Rabi model: bounds on ⟨σz⟩

A doublet (σz = ±1, σ₊ = σ₋† = |↑⟩⟨↓|) couples to an untruncated oscillator a. In units of a's quantum,
H = a†a + 1.5σz + 0.2(a + a†)(σ₊ + σ₋).
Enclose ⟨σz⟩ in the lowest of the states that H connects to |0,↓⟩ (no quanta).

Bounds are rounded outwards (lower ones down, upper ones up), and pivots are rounded down. Widths come from the printed numbers.

aσ₊ annihilates |0,↓⟩, and a†σ₊ and a†σ₋ alternately generate |0,↓⟩, |1,↑⟩, |2,↓⟩, |3,↑⟩, |4,↓⟩, …. In this chain d(n) = ⟨n|H|n⟩ and β(n) = ⟨n−1|H|n⟩², counting sites from 0.
|2j,↓⟩: d(2j) = 2j − 1.5, β(2j) = 0.04(2j).
|2j+1,↑⟩: d(2j+1) = (2j+1) + 1.5 = 2j + 2.5, β(2j+1) = 0.04(2j+1).
Thus d = −1.5, 2.5, 0.5, 4.5, 2.5, 6.5, 4.5, 8.5, … and β = 0, 0.04, 0.08, 0.12, 0.16, 0.2, 0.24, 0.28, ….

The lowest state is a trial state for H + εσz, whose lowest level therefore obeys E(ε) ≤ E(0) + ε⟨σz⟩. So E(0) is needed from above, and E(±ε) from below. The state ψ = (20, −1) has Σψ² = 401 and Σdψ² = −600 + 2.5 = −597.5, and the links subtract 2(20√0.04) ≥ 8, so ⟨H⟩ ≤ (−597.5 − 8)/401 ≤ −1.5099. Its own value of σz, (−400 + 1)/401 ≈ −0.995, is no bound.

For ε = 0.05, d(2j) = 2j − 1.55 and d(2j+1) = 2j + 2.55. For any weight q > 0, a link can lower the energy by at most qψ(n)² + (β/q)ψ(n−1)², by a completed square. So H ≥ diag R, with R(n) = d(n) − q(n) − β(n+1)/q(n+1) and q(0) = 0. The weights q(2j) = 0.8(2j) and q(2j+1) = 0.8(2j+1) give
R(2j) = 2j − 1.55 − 0.8(2j) − 0.05 = 0.4j − 1.6,
R(2j+1) = 2j + 2.55 − 0.8(2j+1) − 0.05 = 0.4j + 1.7.
Beyond site 3, R(n) ≥ R(4) = −0.8 ≥ x = −1.56, so there the pivots of H − x, eliminated inwards by p(n) = d(n) − x − β(n+1)/p(n+1), are at least q(n). From q(4) = 3.2, rounding down:
p(3): 6.11 − 0.16/3.2 → 6.06
p(2): 2.01 − 0.12/6.06 → 1.9901
p(1): 4.11 − 0.08/1.9901 → 4.0698
p(0): 0.01 − 0.04/4.0698 → 0.0001
All are positive, so E(0.05) ≥ −1.56.

For ε = −0.05, d(2j) = 2j − 1.45 and d(2j+1) = 2j + 2.45. The same q gives R(2j) = 0.4j − 1.5 and R(2j+1) = 0.4j + 1.6. Beyond site 3, R(n) ≥ R(4) = −0.7 ≥ x = −1.4605, and from q(4) = 3.2:
p(3): 5.9105 − 0.16/3.2 → 5.8605
p(2): 2.0105 − 0.12/5.8605 → 1.99
p(1): 3.9105 − 0.08/1.99 → 3.8702
p(0): 0.0105 − 0.04/3.8702 → 0.0001
So E(−0.05) ≥ −1.4605.

Hence ⟨σz⟩ ≥ (−1.56 + 1.5099)/0.05 = −1.002 (which is trivial) and ⟨σz⟩ ≤ (−1.5099 + 1.4605)/0.05 = −0.988. With more digits in the energies:
last site kept | ε | lower | upper | width/range of σz
1 | ±0.1 | −0.9965 | −0.9933 | 0.0016
1 | ±0.01 | −1.008 | −0.982 | 0.013
1 | ±0.001 | −1.13 | −0.86 | 0.14
3 | ±0.1 | −0.99518 | −0.99466 | 2.6e-4
3 | ±0.01 | −0.994963 | −0.994910 | 2.7e-5
3 | ±0.001 | −0.994948 | −0.994925 | 1.2e-5
5 | ±0.1 | −0.99518 | −0.99466 | 2.6e-4
5 | ±0.01 | −0.994962 | −0.994911 | 2.6e-5
5 | ±0.001 | −0.9949393 | −0.9949339 | 2.7e-6

The curvature −E″(0) ≈ 0.0051 adds about 0.0051|ε| to the width at small ε, while errors in the energies are divided by |ε|. From the row with last site 5 and ε = ±0.001, −0.9949393 ≤ ⟨σz⟩ ≤ −0.9949339.